Casimir bounds for Fe₁₃ as a ring of 12 with one edge capped

Sites 1…12 are Fe³⁺ (s = 5/2); site 13 is Fe²⁺ (s = 2). H = Σ J Sᵢ·Sⱼ over 14 bonds (model values, cm⁻¹):
J = 30 on 1–12, 2–3, 4–5, 6–7, 7–8, 8–9, 10–11
J = 20 on 1–2, 3–4, 5–6, 9–10, 11–12
J = −4 on 1–13, 2–13
Bound E₀, the lowest of its 1.1×10¹⁰ energies, by splitting H into solvable pieces.

Bounds, including those in the coupled state's steps, are rounded outwards (lower ones down, upper ones up). Gaps, the slack and its shares come from the printed numbers.

If H is a sum of pieces, E₀ is at least the sum of their lowest eigenvalues. S(A) sums the spins on the sites A, so S(A)² = Σ s(s+1) + 2Σ Sᵢ·Sⱼ. Two such spins of sizes a and b, coupled to c (written a ⊗ b → c), have S(A)·S(B) = [c(c+1) − a(a+1) − b(b+1)]/2. Images are under (1 2)(3 12)(4 11)(5 10)(6 9)(7 8).

Minimizing each bond, E₀ ≥ −5×20×(5/2)×(5/2 + 1) − 7×30×(5/2)×(5/2 + 1) − 2×4×2×(5/2) = −2752.5. That would need S₁·S(2,12) = −2×8.75 = −17.5, below its minimum −15.

A star is a site with some of its neighbours. A linear program shares the couplings among stars:
  10 S₁·S(2,12) ≥ −10×(5/2)×(5 + 1) = −150; likewise S₂·S(1,3)
  20 S₃·S(2,4) ≥ −20×(5/2)×(5 + 1) = −300; likewise S₁₂·S(1,11)
  5 S₅·S(4,6) ≥ −5×(5/2)×(5 + 1) = −75; likewise S₁₀·S(9,11)
  15 S₆·S(5,7) ≥ −15×(5/2)×(5 + 1) = −225; likewise S₉·S(8,10)
  15 S₇·S(6,8) ≥ −15×(5/2)×(5 + 1) = −225; likewise S₈·S(7,9)
  −4 S₁·S₁₃ ≥ −4×(5/2)×2 = −20; likewise S₂·S₁₃
  25 S₄·S₅ ≥ −25×(5/2)×(5/2 + 1) = −218.75; likewise S₁₀·S₁₁
Pairs in several pieces get their full J: 2×10 = 20 on 1–2; 20 + 10 = 30 on 1–12; 25 + 5 = 30 on 4–5; 15 + 5 = 20 on 5–6; 2×15 = 30 on 6–7, 7–8 (and pairs equivalent by symmetry). So E₀ ≥ −2×150 − 2×300 − 2×75 − 2×225 − 2×225 − 2×20 − 2×218.75 = −2427.5. Triangles such as S(1,2,13)² gain nothing.

S(A)², S(B)² and S(A)·S(B) commute, so mixed pieces are solvable too, bonded or not:
  8 S₁·S(2,12) ≥ −8×(5/2)×(5 + 1) = −120; likewise S₂·S(1,3)
  20 S₄·S(3,5) ≥ −20×(5/2)×(5 + 1) = −300; likewise S₁₁·S(10,12)
  5 S₅·S(4,6) ≥ −5×(5/2)×(5 + 1) = −75; likewise S₁₀·S(9,11)
  15 S₆·S(5,7) ≥ −15×(5/2)×(5 + 1) = −225; likewise S₉·S(8,10)
  15 S₇·S(6,8) ≥ −15×(5/2)×(5 + 1) = −225; likewise S₈·S(7,9)
  −4 S₁₃·S(1,2) + 2 S(1,2)² is least at 2 ⊗ 2 → 4: −4×4 + 2×6 = −4
  22 S₁·S₁₂ ≥ −22×(5/2)×(5/2 + 1) = −192.5; likewise S₂·S₃
  5 S₄·S₅ ≥ −5×(5/2)×(5/2 + 1) = −43.75; likewise S₁₀·S₁₁
Pairs in several pieces get their full J: 2×8 + 4 = 20 on 1–2; 22 + 8 = 30 on 1–12; 20 + 2×5 = 30 on 4–5; 15 + 5 = 20 on 5–6; 2×15 = 30 on 6–7, 7–8 (and pairs equivalent by symmetry). Subtract the squares' s(s+1) terms, 4×8.75 = 35. So E₀ ≥ −2×120 − 2×300 − 2×75 − 2×225 − 2×225 − 4 − 2×192.5 − 2×43.75 − 35 = −2401.5.

Any state's mean energy bounds E₀ from above. A collinear state with 2, 4, 6, 8, 10, 12 down frustrates 2–13 and gives −7×187.5 − 5×125 − 20 + 20 = −1937.5. In a coupled state Sᵢ acts as gᵢS(A) (projection theorem), with g = 1 at first. Joining A to B adds the energy K times the product S(A)·S(B), where K = Σ J gᵢgⱼ over the bonds between them:
  Align S(4,6) to 5: g = 1/2.
  Align S(7,9) to 5: g = 1/2.
  S(4,6) with S₅, 5 ⊗ 5/2 → 5/2: product (8.75 − 30 − 8.75)/2 = −15, K = 30×(1/2) + 20×(1/2) = 25, energy −375; g scales by (30 − 15)/8.75 = 12/7 and −5/7.
  S(7,9) with S₈, 5 ⊗ 5/2 → 5/2: product (8.75 − 30 − 8.75)/2 = −15, K = 2×30×(1/2) = 30, energy −450; g scales by (30 − 15)/8.75 = 12/7 and −5/7.
  S₂ with S(4,5,6), 5/2 ⊗ 5/2 → 5: product (30 − 8.75 − 8.75)/2 = 6.25, K = 0, energy 0; g scales by 1/2 and 1/2.
  S(7,8,9) with S₁₁, 5/2 ⊗ 5/2 → 5: product (30 − 8.75 − 8.75)/2 = 6.25, K = 0, energy 0; g scales by 1/2 and 1/2.
  S(2,4,5,6) with S₃, 5 ⊗ 5/2 → 5/2: product (8.75 − 30 − 8.75)/2 = −15, K = 30×(1/2) + 20×(3/7) = 165/7, energy −2475/7; g scales by (30 − 15)/8.75 = 12/7 and −5/7.
  S(7,8,9,11) with S₁₀, 5 ⊗ 5/2 → 5/2: product (8.75 − 30 − 8.75)/2 = −15, K = 20×(3/7) + 30×(1/2) = 165/7, energy −2475/7; g scales by (30 − 15)/8.75 = 12/7 and −5/7.
  S(2…6) with S₁₂, 5/2 ⊗ 5/2 → 5: product (30 − 8.75 − 8.75)/2 = 6.25, K = 0, energy 0; g scales by 1/2 and 1/2.
  S₁ with S(7…11), 5/2 ⊗ 5/2 → 5: product (30 − 8.75 − 8.75)/2 = 6.25, K = 0, energy 0; g scales by 1/2 and 1/2.
  S(1,7…11) with S(2…6,12), 5 ⊗ 5 → 0: product (0 − 30 − 30)/2 = −30, K = 2×20×(3/7)×(1/2) + 30×(1/2)×(1/2) + 30×(18/49)×(18/49) > 20.1197, energy < −603.59.
So E₀ ≤ −375 − 450 − 2×2475/7 − 603.59 < −2135.7, with S = 2 carried by S₁₃.

method | certified E₀ | relative gap to −2249.4
14 bonds | ≥ −2752.5 | 22%
+ 19 stars | ≥ −2427.5 | 7.9%
+ 1 triangle | ≥ −2427.5 | 7.9%
15 pieces as above | ≥ −2401.5 | 6.8%
SDP, ⟨O†O⟩ ≥ 0 for O linear in the spins (42 moments, <0.1 s) | ≥ −2714.7 | 21%
SDP, O quadratic (1611 moments, 2 s) | ≥ −2257.9 | 0.38%
collinear | ≤ −1937.5 | 14%
coupled | ≤ −2135.7 | 5.1%
matrix-product state (80 multiplets kept, S = 2, 5 s) | ≤ −2249.4 | 0

Uncertified ⟨Sᵢ·Sⱼ⟩, averaged over images, in the matrix-product state (coupled state in brackets): −6.75 (−6.43) on 1–2, −7.57 (−7.50) on 1–12, 0.28 (0.00) on 1–13, −6.80 (−6.43) on 3–4, −7.57 (−7.50) on 4–5, −6.84 (−6.96) on 5–6, −7.41 (−5.77) on 6–7, −7.12 (−7.50) on 7–8. The last split's slack, −2249.4 + 2401.5 = 152.1, divides among its pieces by how far their means in that state (from unrounded correlations) exceed their minima:
piece | mean | minimum | share with images
22 S₁·S₁₂ | −166.6 | −192.5 | 34%
20 S₄·S(3,5) | −287.3 | −300 | 17%
15 S₆·S(5,7) | −213.7 | −225 | 15%
15 S₇·S(6,8) | −218.0 | −225 | 9%
5 S₄·S₅ | −37.8 | −43.75 | 8%
8 S₁·S(2,12) | −114.6 | −120 | 7%
−4 S₁₃·S(1,2) + 2 S(1,2)² | 5.7 | −4 | 6%
5 S₅·S(4,6) | −72.0 | −75 | 4%